Free energy of the Ising antiferromagnet in a field on the trilayer square lattice

The infinite trilayer square lattice has sites A, B and C in each cell (x,y). The bonds are A–A(1,0), A–A(0,1), A–B, B–B(1,0), B–B(0,1), B–C, C–C(1,0), C–C(0,1) and their translates, where a bare letter means cell 0. Each site has a spin + or −, and δᵢⱼ is 1 for equal spins and 0 otherwise, while uᵢ is 1 for + and 0 for −. The Boltzmann weight has a factor (3/5)^δᵢⱼ for each bond and (4/3)^uᵢ for each site. Up to a shift of the energy's zero, that is H = −ΣJσᵢσⱼ − hΣσᵢ with βJ = −0.255 and βh = 0.144. Z sums these weights on a box of N sites with free boundaries. Bound p = lim (ln Z)/N, which is −βf per site.

Bounds are rounded outwards (lower ones down, upper ones up). Gaps and percentages come from the printed numbers.

Label sublattices by x + y mod 2, and give the states +, − independent probabilities (8/9, 1/9) on A₀ and C₀; (1/7, 6/7) on A₁ and C₁; (1/11, 10/11) on B₀; (14/15, 1/15) on B₁. By Gibbs–Bogoliubov, p is at least any state's entropy plus its mean log weight, here 0.3446 + 0.5174 ln(3/5) + 0.5146 ln(4/3), so p ≥ 0.2283.

Order the sites by y, then x, then letter, and write the weight as a product of one factor W per site, which depends on that site and on a few earlier ones, its shield. Summing over the last site turns its W into a number R(shield), and so on backwards, so each site multiplies Z by between min R and max R. Moving a positive factor from some sites in one W to their translates in another leaves p unchanged, and can make R more even. Each site is numbered 0, and its shield 1, 2, … is the first k of its list, but always includes those before the semicolon, with which it interacts.
A: A(−1,0), A(0,−1); B(−1,0), B(0,−1), A(1,−1), B(1,−1), C(−1,0), A(2,−1), C(0,−1), B(2,−1)
B: A, B(−1,0), B(0,−1); C(−1,0), B(1,−1), C(0,−1), C(1,−1), B(2,−1), A(1,−1), C(2,−1)
C: B, C(−1,0), C(0,−1); C(1,−1), B(1,−1), C(2,−1), A, B(−1,0), B(2,−1), A(1,−1)

With nothing moved, only the sites that interact with site 0 matter.
A: W = (3/5)^(δ₀₁ + δ₀₂) · (4/3)^u₀, so R(++) = 12/25 + 1 = 37/25, R(+−) = R(−+) = 4/5 + 3/5 = 7/5, R(−−) = 4/3 + 9/25 = 127/75.
B: W = (3/5)^(δ₀₁ + δ₀₂ + δ₀₃) · (4/3)^u₀, so R(+++) = 36/125 + 1 = 161/125, R(++−) = R(+−+) = R(−++) = 12/25 + 3/5 = 27/25, R(+−−) = R(−+−) = R(−−+) = 4/5 + 9/25 = 29/25, R(−−−) = 4/3 + 27/125 = 581/375.
C: W = (3/5)^(δ₀₁ + δ₀₂ + δ₀₃) · (4/3)^u₀, so R(+++) = 36/125 + 1 = 161/125, R(++−) = R(+−+) = R(−++) = 12/25 + 3/5 = 27/25, R(+−−) = R(−+−) = R(−−+) = 4/5 + 9/25 = 29/25, R(−−−) = 4/3 + 27/125 = 581/375.
Hence 7/5 × 27/25 × 27/25 ≤ e^(3p) ≤ 127/75 × 581/375 × 581/375, and 0.163 ≤ p ≤ 0.468.

At k = 2, move factors from 1 of A to 0 of A; 2 of A to 0 of A; 2 of B to 0 of B; 3 of B to 0 of B; 1 of C to 0 of B and 2 of C to 0 of C.
A: W = (3/5)^(δ₀₁ + δ₀₂) · (4/3)^u₀ · (18/19)^(2u₀ − u₁ − u₂), so R(++) = 0.480 + 1.114 = 1.594, R(+−) = R(−+) = 0.758 + 0.633 = 1.391, R(−−) = 1.197 + 0.360 = 1.557.
B: W = (3/5)^(δ₀₁ + δ₀₂ + δ₀₃) · (4/3)^u₀ · (21/22)^(2u₀ − u₂ − u₃) · (10/11)^u₀, so R(+++) = 0.2618 + 1.0975 ≈ 1.359, R(++−) = R(+−+) = 0.4165 + 0.6286 ≈ 1.045, R(+−−) = 0.663 + 0.360 = 1.023, R(−++) = 0.436 + 0.659 = 1.095, R(−+−) = R(−−+) = 0.694 + 0.377 = 1.071, R(−−−) = 1.104 + 0.216 = 1.320.
C: W = (3/5)^(δ₀₁ + δ₀₂ + δ₀₃) · (4/3)^u₀ · (11/10)^u₁ · (15/16)^(u₀ − u₂), so R(+++) = 0.317 + 1.173 = 1.490, R(++−) = 1.232, R(+−+) = 1.155, R(+−−) = 1.221, R(−++) = 1.120, R(−+−) = 1.184, R(−−+) = 0.750 + 0.360 = 1.110, R(−−−) = 1.466.
Hence, rounding outwards, 1.391 × 1.022 × 1.110 ≤ e^(3p) ≤ 1.595 × 1.360 × 1.491, and 0.152 ≤ p ≤ 0.392.

Next, arbitrary moved factors are optimized for each side separately, the lower one by a local search. The upper bound is then the Markov entropy decomposition, which replaces the entropy per site by that of a site given its shield. Gaps are relative to Δ = p − 0.1559, the gain over uniformly random states, which is 0.105 at the midpoint of the best bounds.
k | shield states | p ≥ | p ≤ | gap/Δ | time
2 | 20 | 0.184 | 0.380 | 187% | 0.08 s
3 | 24 | 0.184 | 0.352 | 160% | 0.08 s
4 | 48 | 0.186 | 0.326 | 133% | 0.1 s
5 | 96 | 0.214 | 0.306 | 88% | 0.1 s
6 | 192 | 0.229 | 0.293 | 61% | 0.2 s
7 | 384 | 0.232 | 0.288 | 53% | 0.2 s
8 | 768 | 0.237 | 0.284 | 45% | 0.4 s
9 | 1,536 | 0.244 | 0.278 | 32% | 2 s
10 | 3,072 | 0.245 | 0.277 | 30% | 8 s

Adding A(1,−1) for A, B(1,−1) for B and B(1,−1) for C at k = 5 divides the gap by 1.5, while adding B(2,−1) for A, C(2,−1) for B and A(1,−1) for C at k = 10 removes 5.9% of it. The table's lower bounds first beat the product state's at k = 6. The Bethe approximation, 0.2525, is not excluded by the bounds. At k = 7, the upper bound is 0.468 with nothing moved, 0.380 with one-site factors, 0.291 with pairs, 0.289 with triples and 0.288 with four-site factors, as with all factors.

The local distribution that attains the k = 10 upper bound has, uncertified, ⟨δᵢⱼ⟩ = 0.276 and ⟨uᵢ⟩ = 0.521, against 0.194 and 0.515 in the product state. With the weight (4/3)^(uᵢ) changed to w^(uᵢ), the bounds on p are these.
w | product state ≥ | k = 7 ≥ | k = 7 ≤
11/10 | 0.129 | 0.133 | 0.190
6/5 | 0.174 | 0.177 | 0.234
5/4 | 0.194 | 0.199 | 0.255
4/3 | 0.228 | 0.232 | 0.288
3/2 | 0.289 | 0.295 | 0.350
5/3 | 0.345 | 0.352 | 0.406
5/2 | 0.567 | 0.582 | 0.629